¹⁰⁶I in the g9/2–d5/2 shell model with a Gaussian force, spin 0

¹⁰⁶I is modelled as 13 protons and 13 neutrons outside an inert ⁸⁰Zr core, in the finite basis of the orbits 0g9/2 and 1d5/2 at ε = 0 and 3 MeV. They interact only through the force v exp(−r₁₂²/b²), for oscillator orbitals of length b, with v = −36, −24, −6 and 15 MeV in triplet-even, singlet-even, triplet-odd and singlet-odd states. Bound E, the lowest of the 304 levels with spin I = 0.

Bounds are rounded outwards (lower ones down, upper ones up). Gaps come from the printed numbers, and each set of other percentages is rounded to sum to 100%, counting any unlisted rest.

Diagonal elements of the interaction V, in MeV:
g9/2–g9/2, J = 0…9: −1.52, −0.67, −0.82, −0.63, −0.45, −0.57, −0.30, −0.74, −0.27, −2.03
g9/2–d5/2, J = 2…7: −0.49, −0.67, −0.37, −0.78, −0.36, −2.00 (T = 0) and −0.98, −0.38, −0.43, −0.18, −0.30, −0.18 (T = 1)
d5/2–d5/2, J = 0…5: −1.29, −0.72, −0.56, −0.77, −0.33, −1.67
Between J = 0 pairs in g9/2, d5/2, V ≈ [−1.52, −0.46; −0.46, −1.29].

Average over all determinants of protons (g9/2)¹⁰ (d5/2)³, neutrons (g9/2)¹⁰ (d5/2)³. Pair counts times means of the unrounded V, isospin 0 then 1, are 55·(−1.132) + 135·(−0.402) for g9/2–g9/2, 30·(−0.895) + 90·(−0.334) for g9/2–d5/2 and 5.25·(−1.234) + 9.75·(−0.472) for d5/2–d5/2. With Σε = 18, this centroid, taken without regard to spin, is −166.52.

H is the sum over 325 pairs of V + (ε₁ + ε₂)/25, whose lowest eigenvalues, with their (J, T), are at least −2.111 (7, 0), −2.029 (9, 0), −1.804 (0, 1), −1.693 (5, 0), −1.152 (2, 1), −0.976 (3, 0), −0.849 (1, 0), −0.768 (0, 1), −0.652 (5, 0) and −0.610 (2, 1). So E ≥ 325·(−2.111) ≥ −686.08. By Yang's bound one pair state holds at most 26·8/(2·32) = 13/4 pairs, so filling the multiplets gives E ≥ (195/4)·(−2.111) + (247/4)·(−2.029) + (39/4)·(−1.804) + (143/4)·(−1.693) + (195/4)·(−1.152) + (91/4)·(−0.976) + (39/4)·(−0.849) + (39/4)·(−0.768) + (143/4)·(−0.652) + (169/4)·(−0.610) ≥ −449.53.

Minimizing ⟨H⟩ over two-body density matrices that obey necessary conditions gives a lower bound. Coupled to good angular momentum, the matrix has 44 entries, with ⟨I²⟩ = 0. D, Q and G require ⟨O†O⟩ ≥ 0 for O = aa, a†a† and a†a, and T1 and T2 require ⟨O†O + OO†⟩ ≥ 0 for a†a†a† and a†a†a, in blocks labelled by the rank and isospin of O. Where a row's optimum clearly violates a block not yet imposed, one is named.
conditions | blocks, largest size | E ≥ | gap | violated eigenvalue | time
D | 16, 3 | −651.09 | 22230% | G(1, 0): −14 | 20 ms
DQ | 32, 3 | −180.26 | 533% | G(1, 1): −0.77 | 50 ms
DG | 36, 4 | −172.93 | 195% | Q(6, 0): −0.11 | 80 ms
DQG | 52, 4 | −170.97 | 105% | T2(1/2, 1/2): −0.17 | 80 ms
+T1 | 76, 16 | −170.72 | 94% | T2(7/2, 1/2): −0.11 | 0.3 s
+T2 | 103, 50 | −169.79 | 51% | – | 1 s
From above, diagonalization (21,396 states, 24 s) gives −168.69. So −169.79 ≤ E ≤ −168.69 MeV, with the lower bound from the +T2 row, whose own certificate isn't printed. Gaps to that upper bound are shares of 2.17 MeV, the trial state's gain below the centroid.

In the trial state, the DQG certificate's squares make up its gap of 2.28 MeV (G 85%, Q 15%). Of its 20 G blocks, these matter most. Listed, from unrounded values, are the lowest eigenvalue at the DQ optimum, the MeV lost if the block is dropped, its squares' value in the trial state, and the main transitions in its leading square.
block | eigenvalue | loss | value | transitions
(0, 1) | −0.55 | 3.7 | 1.16 | 70% g9/2→g9/2, 30% d5/2→d5/2
(3, 0) | −0.38 | 0.36 | 0.08 | 81% d5/2→g9/2, 18% d5/2→d5/2
(5, 0) | −0.43 | 0.28 | 0.07 | 61% d5/2→g9/2, 29% d5/2→d5/2, 9% g9/2→g9/2
(2, 0) | −0.17 | 0.16 | 0.06 | 90% d5/2→g9/2, 5% g9/2→g9/2, 5% g9/2→d5/2
(1, 1) | −0.77 | 0.15 | 0.41 | 51% g9/2→g9/2, 49% d5/2→d5/2
(2, 1) | −0.04 | 0.13 | 0.08 | 89% d5/2→g9/2, 8% g9/2→g9/2
(7, 0) | −0.15 | 0.014 | 0.02 | 93% d5/2→g9/2, 5% g9/2→g9/2
(4, 0) | −0.21 | 0.014 | 0.04 | 97% d5/2→g9/2

The orbits' occupations (uncertified), and the number of pairs in the fullest J = 0 isotriplet:
optimum | g9/2 | d5/2 | pairs
DQ | 19.30 | 6.70 | 7.51
DQG | 19.71 | 6.29 | 3.40
+T1 | 19.40 | 6.60 | 3.71
+T2 | 19.49 | 6.51 | 3.27
diagonalization | 19.89 | 6.11 | 3.04

With ⟨H⟩ ≤ −168.69 added, the last rung proves that the lowest state has, on average, 18.75 to 20.00 nucleons in g9/2 and 6.00 to 7.25 in d5/2.